H₂⁺ at a bond length of 2 in a spheroidal cavity: a two-sided bound from Temple's inequality, and the terms that raise the lower bound

An electron moves around two fixed nuclei on the z axis: A, of charge 1, at z = −1, and B, of charge 1, at z = 1. Its distances are a from A and b from B. A hard wall confines it to a + b ≤ 6. E is the ground-state energy. In atomic units, without the constant Coulomb energy between A and B,
  H = −∇²/2 + V, with V = −1/a − 1/b.
The task is to bound E from both sides, without a basis set. Proved bounds are rounded outwards at each step, starting from unrounded values. The window and the final percentages come from the printed energies, and a number after “at most” is rounded up.

The configurations are |a − b| ≤ 2 ≤ a + b ≤ 6. Let c = (a² + b² − 4)/(2ab), the cosine of the angle between the directions to A and B. The lowest state is unique and has no nodes, so it is a function of a and b that is symmetric in a and b. With Δ = ∇²,
  |∇a|² = 1, |∇b|² = 1, ∇a·∇b = c, Δa = 2/a, Δb = 2/b.

Let E₁ be the next level among states of this form, or the start of their continuum if there is none. On these states (H − E)(H − E₁) ≥ 0, as no level lies between. For a trial state with mean ⟨H⟩ < E₁ and variance σ² = ⟨H²⟩ − ⟨H⟩², that gives
  ⟨H⟩ − σ²/(E₁ − ⟨H⟩) ≤ E ≤ ⟨H⟩ (Temple's inequality).
E₁ may be replaced by a proved lower bound that is still above ⟨H⟩, but not by a variational estimate, which is too high. So first bound E₁ from below.

Share the kinetic energy between K = −κ∇²/2 − 1/a − 1/b and L = −η²∇²/2, with κ + η² = 1.
Take K first, without the wall. In every state of this symmetry ⟨1/a⟩ = ⟨1/b⟩, so both nuclei may be put at A. Dropping the condition on parity can then only lower each level. The result is hydrogen-like, with levels −2/(κn²), and among all states with this angular momentum about the axis there is one with n = 1 below those with n = 2. So its two lowest levels are at least K₀ = −2/κ and K₁ = −1/(2κ).
Now take L. The spheroid lies inside a sphere of radius 3, which has lower levels. The kinetic energy's levels are η²j²/18, where for the two lowest of this symmetry j is the first zero of the Bessel function of order 1/2 (j² > 9.86) or 5/2 (j² > 33.21). So its two lowest levels are at least L₀ = 0.5477η² and L₁ = 1.845η².
By Weyl's inequality, E₁ is at least K₁ + L₀ and at least K₀ + L₁. Scan η from 0 to 0.95 in steps of 0.05. Some of the results, including the best, are:
  η | K₁ + L₀ | K₀ + L₁
  0 | −0.50 | −2.00
  0.3 | −0.51 | −2.04
  0.6 | −0.59 | −2.47
  0.9 | −2.19 | −9.04
  0.2 | −0.50 | −2.01
The best is η = 0.2, which proves E₁ ≥ −0.50.

So use E₁ ≥ −0.5. Now take ψ = wP exp(−S), where w = 6 − a − b vanishes on the wall. For any function g,
  H(g exp(−S)) = (Wg + ∇S·∇g − Δg/2) exp(−S), with W = V + ΔS/2 − |∇S|²/2.
The variance is the mean square of Hψ/ψ − ⟨H⟩, the deviation of the local energy. Each round shows how much of it lies in a few regions, but chooses its term by scanning a fixed list of 12 terms for P and 3 for S. A constant in a denominator is tried at two values, and the better is used. Terms are ranked by the lower bound that they give. The best term, one of the next four, the one with the lowest ⟨H⟩ and a few drawn at random are shortlisted and optimized more thoroughly, and the best of them is kept. A large variational calculation, which is no part of the proof, is done first to set the regions and the constants, to measure gains and to judge when to stop.
The tables below are only computed. Those of the shortlists use unrounded values, and leave out near-ties with the best. For each state that is kept, P is optimized again after S is rounded, and ⟨H⟩ and σ² are enclosed by quadrature with rigorous error bounds.

Start with S = 0.45(a + b) and P = 1.
Then ⟨H⟩ ≈ −1.0082 and σ² ≤ 0.115. Temple's correction is at most 0.115/0.508 ≤ 0.227, which proves −1.236 ≤ E ≤ −1.008.

Round 1. The variance in a few regions, which may overlap, is:
  region | probability | share of σ² | mean deviation there
  min(a, b) < 0.41 | 6% | 56% | −0.7
  min(a, b) > 1.7 | 7% | 12% | −0.21
  c < −0.7 | 9% | 13% | 0.23
With all the parameters optimized again for each shortlisted term:
  term | its coefficient | ⟨H⟩ | σ² | lower bound
  1/(3 + a)² + 1/(3 + b)² in P | −45 | −1.03157 | 0.0212 | −1.0715
  (a − b)² in S | −0.089 | −1.03624 | 0.0111 | −1.0569
  (a − b)⁴ in S | −0.012 | −1.02737 | 0.0420 | −1.1069
  (a − b)² in P | 0.11 | −1.03593 | 0.0122 | −1.0587
  (a − b)²/(a + b) in P | 0.21 | −1.03481 | 0.0124 | −1.0579
  1/(3 + a)³ + 1/(3 + b)³ in P | 380 | −1.03540 | 0.00701 | −1.0485
Keep 1/(3 + a)³ + 1/(3 + b)³ in P, although (a − b)² in S gives a lower ⟨H⟩. Rounded, S = 0.04(a + b) and P = 1 + 400(1/(3 + a)³ + 1/(3 + b)³).
Then ⟨H⟩ ≈ −1.03542 and σ² ≤ 0.00701. Temple's correction is at most 0.00701/0.535 ≤ 0.0132, which proves −1.0487 ≤ E ≤ −1.0354.

Round 2. The variance in a few regions, which may overlap, is:
  region | probability | share of σ² | mean deviation there
  min(a, b) < 0.41 | 7% | 29% | −0.04
  min(a, b) > 1.7 | 9% | 28% | 0.12
  c < −0.7 | 7% | 5% | −0.029
With all the parameters optimized again for each shortlisted term:
  term | its coefficient | ⟨H⟩ | σ² | lower bound
  (a − b)² in P | 0.10 | −1.037159 | 0.00382 | −1.04427
  1/(1 + a)² + 1/(1 + b)² in P | −6.5 | −1.036331 | 0.00428 | −1.04431
  1/(2 + a + b) in P | −30 | −1.035610 | 0.00633 | −1.04742
  ab in P | no gain (meaning under about 1% of what is left to gain)
  1/(1 + a)³ + 1/(1 + b)³ in P | −3.6 | −1.036381 | 0.00413 | −1.04407
  1/(1 + a) + 1/(1 + b) in P | −3.5 | −1.037231 | 0.00187 | −1.04071
Keep 1/(1 + a) + 1/(1 + b) in P. Rounded, S = 0.02(a + b) and P = 1 + 170(1/(3 + a)³ + 1/(3 + b)³) − 3.4(1/(1 + a) + 1/(1 + b)).
Then ⟨H⟩ ≈ −1.037214 and σ² ≤ 0.00189. Temple's correction is at most 0.00189/0.537 ≤ 0.00352, which proves −1.04074 ≤ E ≤ −1.03721.

Round 3. The variance in a few regions, which may overlap, is:
  region | probability | share of σ² | mean deviation there
  min(a, b) < 0.41 | 8% | 13% | 0.016
  min(a, b) > 1.7 | 8% | 49% | 0.05
  c < −0.7 | 8% | 5% | −0.002
With all the parameters optimized again for each shortlisted term:
  term | its coefficient | ⟨H⟩ | σ² | lower bound
  a² + b² in P | 0.0053 | −1.037382 | 0.00143 | −1.04004
  1/(3 + a) + 1/(3 + b) in P | −0.51 | −1.037286 | 0.00172 | −1.04048
  (a − b)² in P | 0.024 | −1.037472 | 0.00142 | −1.04012
  (a − b)⁴ in P | 0.0041 | −1.037460 | 0.00129 | −1.03985
Keep (a − b)⁴ in P, although (a − b)² in P gives a lower ⟨H⟩. Rounded, S = 0.03(a + b) and P = 1 + 150(1/(3 + a)³ + 1/(3 + b)³) − 3.2(1/(1 + a) + 1/(1 + b)) + 0.004(a − b)⁴.
Then ⟨H⟩ ≈ −1.037400 and σ² ≤ 0.00135. Temple's correction is at most 0.00135/0.537 ≤ 0.00252, which proves −1.03992 ≤ E ≤ −1.03739.
In one more round, the best term closes less than a fifth of the gap from the last table's best bound to the large calculation's E, so stop here.

The window is 0.0025 wide. The large variational calculation gives E ≈ −1.03779 and E₁ ≤ 0.62 (computed). So 84% of the window lies below E, and a better bound on E₁ could cut Temple's correction by at most 68%.